Bound states of a waveguide link with two leads

↑ ·
A B
· ↓

The lettered columns are 1 and 2 wide, and the row is 1 high. Each arrow continues its row or column to infinity. With hard walls, bound the eigenvalues λₙ of −∇² below the continuum.

Bounds are rounded outwards (lower ones down, upper ones up).

The leads are 1 and 2 wide, so the continuum's edge is π²/4 = 2.467401. Cutting off the leads and separating these pieces, with Neumann conditions on all sides that aren't entirely wall, can only lower any level that lies below the edge:

piece | size | hard on | levels/π²
A | 1×1 | left, bottom | too high: (1/2)² + (1/2)² = 1/2
B | 2×1 | right, top | too high: (1/4)² + (1/2)² = 5/16

No value is below 1/4, which already rules out such a level.

Cut each lead off. A hard wall at the cut raises the levels. A Robin wall with the coefficient κ = √(t − ε), where t is that lead's threshold, can only lower any level that lies below the energy ε. With ε at the edge, finite elements (Lehmann–Goerisch from below, Ritz from above) bracket the count:

lead kept, in widths | Robin levels ≥ | hard levels ≤ | count | time
0 | 4.372 | 10.97 | 0 | 0.3 s
1/2 | 3.009 | 4.682 | 0 | 0.2 s
3/2 | 2.611 | 3.046 | 0 | 0.2 s

So no level lies below the edge.